A particle in an octomino with two partitions

A B ·
C D E
F G H

A to H are unit squares. Walls of zero thickness stand between A and C and between D and G. Bound the lowest eigenvalue λ of the continuum −∇² in the lettered region, with ψ = 0 on its walls. Then bound the probabilities of some well-occupied squares.

Bounds, including those on probabilities, are rounded outwards (lower ones down, upper ones up). Gaps and the probabilities' ranges come from the printed bounds.

Enlarging the region lowers λ, so the enclosing 3×3 box gives λ ≥ π²(1/9 + 1/9) ≥ 2.193. Rounding it into a disc of the same area 8 also lowers it (Faber–Krahn), so λ ≥ 2.4048²π/8 ≥ 2.271. Along a wall-to-wall chord of length ℓ, the kinetic energy is at least π²/ℓ² per unit probability. Summed over the axis-parallel chords through a point, 1/ℓ² is 1/9 + 1/4 = 13/36 in C, D, E, F and H; 1/4 + 1/4 = 1/2 in B; 1/9 + 1 = 10/9 in G; 1/4 + 1 = 5/4 in A. So λ ≥ 13π²/36 ≥ 3.564.

The inscribed 3×1 rectangle CDE gives λ ≤ 10π²/9 ≤ 10.97. A better trial state mixes the normalized ground states of four rectangles, each extended by zero: u₁ on CDE (3×1, level 10.97), u₂ on BD (1×2, level 12.34), u₃ on CF (1×2, level 12.34) and u₄ on EH (1×2, level 12.34). Where they overlap, (∫uᵢuⱼ, ∫∇uᵢ·∇uⱼ) is (0.429, 1.54) for u₁u₂; (0.214, 0.767) for u₁u₃ and u₁u₄. These are rounded to the safe side, and ψ = 10u₁ + 6u₂ + 3u₃ + 3u₄ has ∫ψ² ≥ 231.16 and ∫|∇ψ|² ≤ 2040.2, so λ ≤ 8.826.

Hersch's method gives each shared edge its own number p, and adds p∫ψ² over that edge to the energy on one side and −p∫ψ² on the other, which changes nothing in total. Each square then separates into intervals with these Robin coefficients at their ends (∞ at walls), and λ is at least the lowest square's level. The table gives each interval's two coefficients and its ground state, with rounded constants and coordinates measured within the square, and adds up the exact levels, each rounded down.

square | x ends: ground state | y ends: ground state | level ≥
A | (∞, −2.2): sinh(2.14x) | (∞, ∞): sin(πy) | −4.58 + 9.86 = 5.28
B | (2.2, ∞): sin(2.33(1−x)) | (−1.1, ∞): sinh(0.553(1−y)) | 5.41 − 0.31 = 5.10
C | (∞, −0.5): sin(1.17x) | (0.9, ∞): sin(1.99(1−y)) | 1.35 + 3.97 = 5.32
D | (0.5, 0.5): cos(0.960x − 0.48) | (∞, 1.1): sin(2.06y) | 0.92 + 4.24 = 5.16
E | (−0.5, ∞): sin(1.17(1−x)) | (0.9, ∞): sin(1.99(1−y)) | 1.35 + 3.97 = 5.32
F | (∞, 1.7): sin(2.22x) | (∞, −0.9): sin(0.542y) | 4.94 + 0.29 = 5.23
G | (−1.7, −1.7): cosh(2.15x − 1.1) | (∞, ∞): sin(πy) | −4.62 + 9.86 = 5.24
H | (1.7, ∞): sin(2.22(1−x)) | (∞, −0.9): sin(0.542y) | 4.94 + 0.29 = 5.23

Hence λ ≥ 5.10, set by B. Subdividing tightens this. Each row below uses the optimal p on its grid for the lower bound, and Rayleigh–Ritz with piecewise biquadratic functions for the upper one. Graded parts grow as 1:3:5:… from both ends.

parts per side | numbers p | functions | lower | upper | gap/upper | time
1 | 8 | 16 | 5.21 | 7.28 | 28% | 6 ms
2 equal | 48 | 96 | 5.79 | 7.05 | 18% | 8 ms
4 equal | 224 | 448 | 6.23 | 6.90 | 9.7% | 20 ms
8 equal | 960 | 1920 | 6.49 | 6.84 | 5.1% | 60 ms
8 graded | 960 | 1920 | 6.63 | 6.79 | 2.4% | 60 ms
16 graded | 3968 | 7936 | 6.725 | 6.773 | 0.71% | 0.3 s

The certificate's 5.10 closes 48% of the gap between the chords' 3.564 and the upper bound 6.773.

Add a potential ±v where the ground state has probability P. As a trial state it gives λ(±v) ≤ λ ± vP, so with λ ≤ 6.773, Hersch's lower bounds on λ(+v) and λ(−v) confine P.

place | v | λ(+v) ≥ | λ(−v) ≥ | proved range of P | best trial state
D | 2 | 7.399 | 5.720 | 31.3% to 52.7% | 42.6%
B | 2 | 6.935 | 6.272 | 8.1% to 25.1% | 15.5%
C | 2 | 6.908 | 6.293 | 6.7% to 24.0% | 14.1%
E | 2 | 6.880 | 6.326 | 5.3% to 22.4% | 12.6%